H at 4 bohr from a hard wall, in a magnetic field of 0.6, m = −1: from a local energy fitted at a few configurations to a proof

An electron moves at distance r from a nucleus of charge 1 fixed at the origin. A magnetic field of strength 0.6 is parallel to z. In the symmetric gauge, and with spin left out, it adds 0.6²/8 times the squared distance from the axis, and 0.6/2 times the angular momentum about it. A hard wall confines it to z ≥ −4. E is the lowest level with angular momentum −1 about the z axis. In atomic units
  H = −∇²/2 + V, with V = −1/r + 9(r² − z²)/200 − 3/10.
A large variational calculation gives E ≈ −0.068136 (computed). The task is to prove a lower bound without a basis set.

The configurations are |z| ≤ r with z ≥ −4. The lowest state is unique and has no nodes beyond those that its symmetry forces, so it is χ times a function of r and z, where χ = x − iy. As ∇²χ = 0, ∇²(χf) = χΔf, where Δf = ∇²f + 2∇χ·∇f/χ. Then
  |∇r|² = 1, |∇z|² = 1, ∇r·∇z = z/r, Δr = 4/r, Δz = 0.

The local energy of φ = χ exp(−S) is
  W = Hφ/φ = V + ΔS/2 − |∇S|²/2.
For any state ψ of this form, integration by parts gives ⟨ψ|H − W|ψ⟩ = ∫|∇ψ − ψ∇φ/φ|²/2 ≥ 0, so E ≥ inf W (Barta's inequality). Here S must be finite inside the region. It may have cusps, but no kink across a surface, which would add a delta function to W. It is easy to choose the coefficients that maximize the lowest W on a sample of configurations, but that proves nothing, since the optimum tends to push W down wherever it is not sampled. So minimize W numerically to find a counterexample, a simple configuration where W is lower, add it to the sample, and optimize again. The coefficients are rounded one at a time, optimizing the rest again. Rounding can lower W a little. The final bound is a round number just below inf W, and its gap to E comes from the printed numbers. Where W can diverge, the constraint is that its leading coefficient is not negative. Limits are for ε → 0⁺.

Take S = αr + βz + γ ln(4 + z) + δ(r² − z²) + η(r² − z²)/(10 + r²), for which
  ∂S/∂r = α + 2δr + 2ηr/(10 + r²) − 2ηr(r² − z²)/(10 + r²)²,
  ∂S/∂z = β − 2δz − 2ηz/(10 + r²) + γ/(4 + z),
  ΔS = 4α/r + 8δ + 8η/(10 + r²) − 10η(r² − z²)/(10 + r²)² − 8ηr²/(10 + r²)² + 8ηz²/(10 + r²)² + 8ηr²(r² − z²)/(10 + r²)³ − γ/(4 + z)².
The last two terms of S were picked by scanning about 70 simple ones, with constants sized from the variational wave function. That scan already optimized S over all configurations, and proved E ≥ −0.081 with
  S = 0.527r + 0.131z − 0.55 ln(4 + z) + 0.115(r² − z²) − 0.38(r² − z²)/(10 + r²).
Here the coefficients are found again from a sample, and the known optimum's gap to E sets how finely to round, and when to stop.

Begin with a sample of typical configurations, drawn at random from the variational wave function and moved to the nearest points of a coarse grid:
  r = 3, z = −1 (at 109° to +z): W ≈ −0.2733 + 0.6667α − 0.05556γ + 4δ + 0.05307η − (0.7071α − 0.2357β − 0.07857γ + 3.771δ + 0.1045η)² − (0.6667β + 0.2222γ + 1.333δ + 0.07018η)²
  r = 4, z = 1 (at 76° to +z): W ≈ 0.125 + 0.5α − 0.02γ + 4δ + 0.0087619η − (0.70711α + 0.17678β + 0.035355γ + 5.3033δ + 0.078451η)² − (0.68465β + 0.13693γ − 1.3693δ − 0.052666η)²
  r = 2.5, z = −2 (at 143° to +z): W ≈ −0.599 + 0.8α − 0.125γ + 4δ + 0.183η − (0.707α − 0.566β − 0.283γ + 1.27δ + 0.0482η)² − (0.424β + 0.212γ + 1.7δ + 0.104η)²
  r = 3.5, z = 0.5 (at 82° to +z): W ≈ −0.04571 + 0.5714α − 0.02469γ + 4δ + 0.015η − (0.7071α + 0.101β + 0.02245γ + 4.849δ + 0.09794η)² − (0.6999β + 0.1555γ − 0.6999δ − 0.03145η)²
  r = 4, z = −3 (at 139° to +z): W ≈ −0.235 + 0.5α − 0.5γ + 4δ + 0.08614η − (0.7071α − 0.5303β − 0.5303γ + 2.475δ + 0.03661η)² − (0.4677β + 0.4677γ + 2.806δ + 0.1079η)²
  r = 2.2, z = −2 (at 155° to +z): W ≈ −0.7167 + 0.9091α − 0.125γ + 4δ + 0.2402η − (0.7071α − 0.6428β − 0.3214γ + 0.54δ + 0.02452η)² − (0.2946β + 0.1473γ + 1.178δ + 0.0794η)²

Round 1. The best coefficients for the sample are about η = 0.9, δ = 0.22, γ = −3.6, β = 1.09 and α = −0.791, and the lowest W in it is then 0.0938. That is above the computed E, so W must be lower somewhere else.
A counterexample is r = ε, z = 0 (at the origin, at 90° to +z), where
  εW → 2α − 1.
With these coefficients that is −2.6, so W → −∞. Add it to the sample.

Round 2. The best coefficients for the sample are about η = 0.52, δ = 0.041, γ = −1.67, β = 0.707 and α = 0.5, and the lowest W in it is then 0.0109. That is above the computed E, so W must be lower somewhere else.
A counterexample is r = 4, z = ε − 4 (at the wall, along −z), where
  ε²W → −γ²/2 − γ/2.
With these coefficients that is −0.56, so W → −∞. Add it to the sample.

Round 3. The best coefficients for the sample are about η = 0.32, δ = 0.055, γ = −1, β = 0.514 and α = 0.5, and the lowest W in it is then 0.0013. That is above the computed E, so W must be lower somewhere else.
A counterexample is r = 1/ε, z = 1/ε (far away, along +z), where
  W → −α²/2 − αβ − β²/2 + 4δ − 3/10.
With these coefficients that is −0.594. Add it to the sample.

Round 4. The best coefficients for the sample are about η = −0.31, δ = 0.106, γ = −0.084, β = 0.094 and α = 0.5, and the lowest W in it is then −0.0524. That is above the computed E, so W must be lower somewhere else.
A counterexample is r = 1, z = 0.2 (at 78° to +z), where
  W ≈ −1.2568 + 2α − 0.028345γ + 4δ + 0.29512η − (0.70711α + 0.14142β + 0.033672γ + 1.3576δ + 0.1122η)² − (0.69282β + 0.16496γ − 0.27713δ − 0.025193η)².
With these coefficients that is −0.1467. Add it to the sample.

Round 5. The best coefficients for the sample are about η = −0.34, δ = 0.1066, γ = −0.27, β = 0.078 and α = 0.55, and the lowest W in it is then −0.0708.
A counterexample is r = 2, z = 0 (at 90° to +z), where
  W ≈ −0.62 + α − 0.03125γ + 4δ + 0.12536η − (0.70711α + 2.8284δ + 0.14431η)² − (0.70711β + 0.17678γ)².
With these coefficients that is −0.0892. Add it to the sample.

Round 6. The best coefficients for the sample are about η = −0.42, δ = 0.1133, γ = −0.52, β = 0.136 and α = 0.539, and the lowest W in it is then −0.0753.
A counterexample is r = 2, z = 2 (along +z), where
  W ≈ −0.8 + α − 0.0139γ + 4δ + 0.286η − (0.707α + 0.707β + 0.118γ)².
With these coefficients that is −0.0936. Add it to the sample.

Round 7. The best coefficients for the sample are about η = −0.35, δ = 0.1145, γ = −0.68, β = 0.161 and α = 0.5217, and the lowest W in it is then −0.0754.
A counterexample is r = 3, z = −3 (along −z), where
  W = −α²/2 + αβ + αγ − β²/2 − βγ − γ²/2 + 2α/3 − γ/2 + 4δ + 4η/19 − 19/30.
With these coefficients that is −0.1027. Add it to the sample.

Round 8. The best coefficients for the sample are about η = −0.39, δ = 0.1144, γ = −0.53, β = 0.124 and α = 0.529, and the lowest W in it is then −0.0773.
A counterexample is r = 2.6, z = −2.6 (along −z), where
  W ≈ −0.6846 + 0.7692α − 0.2551γ + 4δ + 0.2387η − (0.7071α − 0.7071β − 0.5051γ)².
With these coefficients that is −0.0850. Add it to the sample.

Round 9. The best coefficients for the sample are about η = −0.35, δ = 0.1143, γ = −0.62, β = 0.157 and α = 0.5227, and the lowest W in it is then −0.0776.
A counterexample is r = 1.5, z = 0.5 (at 71° to +z), where
  W ≈ −0.87667 + 1.3333α − 0.024691γ + 4δ + 0.21637η − (0.70711α + 0.2357β + 0.052378γ + 1.8856δ + 0.12566η)² − (0.66667β + 0.14815γ − 0.66667δ − 0.054422η)².
With these coefficients that is −0.0827. Add it to the sample.

Round 10. The best coefficients for the sample are about η = −0.33, δ = 0.113, γ = −0.59, β = 0.144 and α = 0.529, and the lowest W in it is then −0.0796.
A counterexample is r = 2.5, z = 0.5 (at 78° to +z), where
  W ≈ −0.43 + 0.8α − 0.02469γ + 4δ + 0.07661η − (0.7071α + 0.1414β + 0.03143γ + 3.394δ + 0.1285η)² − (0.6928β + 0.154γ − 0.6928δ − 0.04264η)².
With these coefficients that is −0.0827. Add it to the sample.

Round 11. The best coefficients for the sample are about η = −0.36, δ = 0.115, γ = −0.57, β = 0.134 and α = 0.524, and the lowest W in it is then −0.0803.
No configuration is much lower now. With S = 0.524r + 0.134z − 0.57 ln(4 + z) + 0.115(r² − z²) − 0.36(r² − z²)/(10 + r²), the inequality W ≥ −0.0816, with its denominators cleared, was verified rigorously for all configurations by Bernstein subdivision. That proves E ≥ −0.0816, which leaves a gap of 0.013 to the computed E. This bound is worse than the −0.081 that the scan had already proved. Without rounding, the lowest W in the sample could reach −0.0801 (computed). So no coefficients can give more than about that, and the rest of the gap needs more terms.